Bounds from concavity in the Hubbard model on a chain with triangles, four-rings and three sites per cell at n = 1/3

Spin-½ electrons move on an infinite one-dimensional lattice with sites A, B and C in each cell. Each cell's bonds, with the far end's cell offset in brackets, are of three types:
  α: A–B, A–B(1)
  β: B–C, C–B(1)
  γ: C–C(1)
Coordination numbers are 2 for A, and 4 for B and C.

  H = −Σ_bonds t T_ij + Σ_sites U d_i,

with T_ij = Σ_σ (c†_iσ c_jσ + h.c.), n_i = n_i↑ + n_i↓ and d_i = n_i↑ n_i↓. Here t = 1 and U = 12. There are n = 1/3 electrons per site, or 1 per cell, and e is the ground-state energy per site. What do energy bounds at other values of U prove about w = ⟨∂H/∂U⟩ per site, in any ground state at U = 12?

Bounds on e and w are rounded outwards (lower ones down, upper ones up). Gaps come from the printed numbers.

Here w = (1/3)⟨d_i on A⟩ + (1/3)⟨d_i on B⟩ + (1/3)⟨d_i on C⟩, averaged over equivalent terms. The ground state at U = 12 is a trial state at any other U, so e(U) ≤ e(12) + (U − 12)w. A lower bound at a larger U therefore limits w from below, and one at a smaller U from above.

Lower bounds come from Anderson's argument. In a symmetry-averaged state equivalent terms have equal means, so one cell of H − μ Σ n_i has the same mean as any cluster operator h with the same total coefficient for each type of term. That mean is at least the lowest level of h over all particle numbers. The coefficients are optimized on the sites A0 C0 B1 C1, and then on A0 C0 A1 B1 C1 A2 B2 C2, there with T_ij and S_i·S_j allowed on further pairs (S_i the spin at i), in 6 s a point. Sites are named by position, so B1 is site B of cell 1. Upper bounds are from matrix-product states of bond dimension up to 56. The gap between the two is given relative to the energy that the upper bound gains over uncorrelated sites, filled at random so as to minimize just the on-site terms. These have energy 0.

At U = 12, with sites numbered from 1 as listed, the coefficients on four sites, at μ = −2.12, round to
  h = −2 T_13 − 2(T_23 + T_34)/2 − T_24 + 12 d_1 + 12 d_3 + 12(d_2 + d_4)/2 + 2.12 n_1 + 2.12 n_3 + 2.12(n_2 + n_4)/2.
With 0, 1, 2, … electrons the lowest levels are about 0.00, −1.015, −1.018, 0.85, 4.35, 10.99, 19.02, 32.50, 48.72. The proved minimum gives e ≥ [−1.0182 − 2.12]/3 ≥ −1.047. A separate certificate, not shown, has less rounded coefficients, and its own minimum over all particle numbers gives −1.046.

At U = 24, the coefficients on four sites, at μ = −1.78, round to
  h = −2 T_13 − 2(T_23 + T_34)/2 − T_24 + 24 d_1 + 24 d_3 + 24(d_2 + d_4)/2 + 1.78 n_1 + 1.78 n_3 + 1.78(n_2 + n_4)/2.
The levels are about 0.00, −1.265, −1.264, 0.55, 4.26, 16.45, 30.33, 54.84, 82.68. The proved minimum gives e ≥ [−1.2651 − 1.78]/3 ≥ −1.016. A separate certificate with less rounded coefficients gives −1.015.

The table's other lower bounds, including all those on 8 sites, come from separate certificates that are not shown. Unless stated otherwise, what follows uses the better lower bound in each row.
U | lower bound, 4 sites | lower bound, 8 sites | upper bound | gap
0 | −1.202 | −1.067 | – | –
3 | −1.129 | −0.995 | – | –
6 | −1.087 | −0.955 | −0.893 | 6.9%
9 | −1.062 | −0.931 | – | –
12 | −1.046 | −0.914 | −0.856 | 6.8%
18 | −1.027 | −0.895 | – | –
24 | −1.015 | −0.883 | −0.828 | 6.6%
36 | −1.003 | −0.870 | – | –
48 | −0.997 | −0.864 | – | –

The chords from U = 12 are:
  to 0: w ≤ (−0.856 + 1.067)/12 ≤ 0.018
  to 3: w ≤ (−0.856 + 0.995)/9 ≤ 0.016
  to 6: w ≤ (−0.856 + 0.955)/6 ≤ 0.017
  to 9: w ≤ (−0.856 + 0.931)/3 ≤ 0.025
  to 18: w ≥ (−0.895 + 0.856)/6 ≥ −0.007
  to 24: w ≥ (−0.883 + 0.856)/12 ≥ −0.003
  to 36: w ≥ (−0.870 + 0.856)/24 ≥ −0.001
  to 48: w ≥ (−0.864 + 0.856)/36 ≥ −0.001
So −0.001 ≤ w ≤ 0.016, from U = 48 and 3. The trial state has 0.004 (uncertified). With four sites the range is −0.004 to 0.029. The short chord to 18 is not the best, and over so small a step the gap 0.058 amounts to 0.0097 in w. The lower limit adds nothing to the obvious w ≥ 0.

At U = 6 the best chords go to 36 and 0: w ≥ (−0.870 + 0.893)/30 ≥ 0.000 and w ≤ (−0.893 + 1.067)/6 ≤ 0.029, against 0.009 in the trial state.
At U = 24 the best chords go to 48 and 9: w ≥ (−0.864 + 0.828)/24 ≥ −0.002 and w ≤ (−0.828 + 0.931)/15 ≤ 0.007, against 0.001 in the trial state.
These two ranges overlap, so they do not prove that w changes at all. Concavity also fills in the table: e(15) is at least the average of −0.914 and −0.895, so at least −0.905, and at most −0.856 + 3 × (0.016) ≤ −0.808.